Quantum energy of a crystal with the L1₂ structure at T = 1/4

An infinite crystal has lattice vectors (2, 0, 0), (0, 2, 0) and (0, 0, 2), with A of mass 1 at (0, 0, 0) and B of mass 4 at (0, 1, 1), (1, 0, 1), (1, 1, 0). Each pair along a unit vector n has energy ½κ(n·(u − u′))² in its displacements, with κ = 4 at distance √2 and κ = 1 at distance 2. With ħ and Boltzmann's constant 1, bound W, the excess of the quantum over the classical mean energy per mode.

Bounds are rounded outwards (lower ones down, upper ones up), and the gaps between them come from the printed numbers.

W is the mean of g = T(y coth y − 1), y = 2√x, over the eigenvalues x = ω² of D, the matrix of force constants with each row divided by the mass of its site. As a sum of 2Tx/(x + ν²) over Matsubara frequencies ν, g(x) has derivatives of alternating sign. Since (a − b)² ≤ 2a² + 2b² for each spring, x is at most twice the highest ω² of one atom with the rest clamped, so x ≤ 36.

Site A has twelve springs of 4 to mass 4 and six springs of 1 to mass 1, so its own block of D has eigenvalues 18, 18, 18 and it adds to tr D² 3×18² + 12×4 + 6×1 = 1026.
Each of the three sites B has eight springs of 4 to mass 4, four springs of 4 to mass 1 and six springs of 1 to mass 4, so its own block of D has eigenvalues 9/2, 9/2, 9/2 and it adds to tr D² 3×(9/2)² + 8×1 + 4×4 + 6×1/16 = 681/8.

For k = 0, 1, …, the moments mₖ = ⟨xᵏ⟩ begin 1, 63/8, 3417/32, 118919/64, 17959081/512, 696378229/1024. The means of (36 − x)xᵏ begin 225/8, 5655/32, 127105/64, 16289591/512, 596675603/1024.

A Gauss, Radau or Lobatto rule replaces the spectrum by a few weighted nodes with the same moments up to order K, fixing none, one or both ends of x's range as nodes. The others are the roots of a polynomial that is orthogonal under the weight which vanishes at those ends. The rule integrates a Hermite interpolant of g, whose remainder has one sign, so rules with a node at 0 give lower bounds and the others upper bounds.
K = 1: Lobatto gives (25/32) g(0) + (7/32) g(36), so W ≥ 0.601.
   Gauss gives g(63/8), so W ≤ 1.154.
K = 2: Radau gives (955/2278) g(0) + 0.5808 g(1139/84), so W ≥ 0.924.
   Radau gives 0.9464 g(377/60) + (191/3566) g(36) ≈ 0.950 + 0.147, so W ≤ 1.097.
K = 3: Lobatto gives 0.3445 g(0) + 0.6350 g(11.24) + 0.02051 g(36) ≈ 0 + 0.906 + 0.056, so W ≥ 0.962.
   Gauss, from the roots of 9168x² − 208324x + 661581, gives 0.73106 g(3.8169) + 0.26894 g(18.906) ≈ 0.5319 + 0.5175, so W ≤ 1.050.
K = 4: Radau, from the roots of x² − 24.088x + 90.678, gives 0.08560 g(0) + 0.6700 g(4.670) + 0.2444 g(19.42) ≈ 0 + 0.557 + 0.477, so W ≥ 1.034.
   Radau, from the roots of x² − 22.083x + 68.142, gives 0.71806 g(3.7085) + 0.28015 g(18.37) + 0.0017890 g(36) ≈ 0.513 + 0.530 + 0.005, so W ≤ 1.048.

Gaps are relative to the last row's midpoint, W ≈ 1.04, and some odd K are skipped.
K | W ≥ | W ≤ | gap/W
5 | 1.0363 | 1.0441 | 0.75%
6 | 1.0397 | 1.0434 | 0.36%
7 | 1.0403 | 1.0425 | 0.21%
8 | 1.04172 | 1.04237 | 0.063%
10 | 1.04192 | 1.04211 | 0.018%
12 | 1.042015 | 1.042056 | 0.0039%
These rules and 12 exact moments took 2 s. The Wigner–Kirkwood series begins 21/8 − 1139/120 + 118919/1890 − 2565583/5400 ≈ −419.1, with growing terms. At K = 8, knowing only x ≤ 72 gives W ≤ 1.04241, and having no ceiling W ≤ 1.04244, which multiply the gap by 1.1 and 1.1.

Taking diagonal elements on B alone, with moments 1, 9/2, 227/8, 4461/16, 516835/128, 18274727/256, …, bounds its kinetic energy per coordinate: 0.512252 ≤ ⟨p²/2m⟩ ≤ 0.512271, where classically it is 1/8.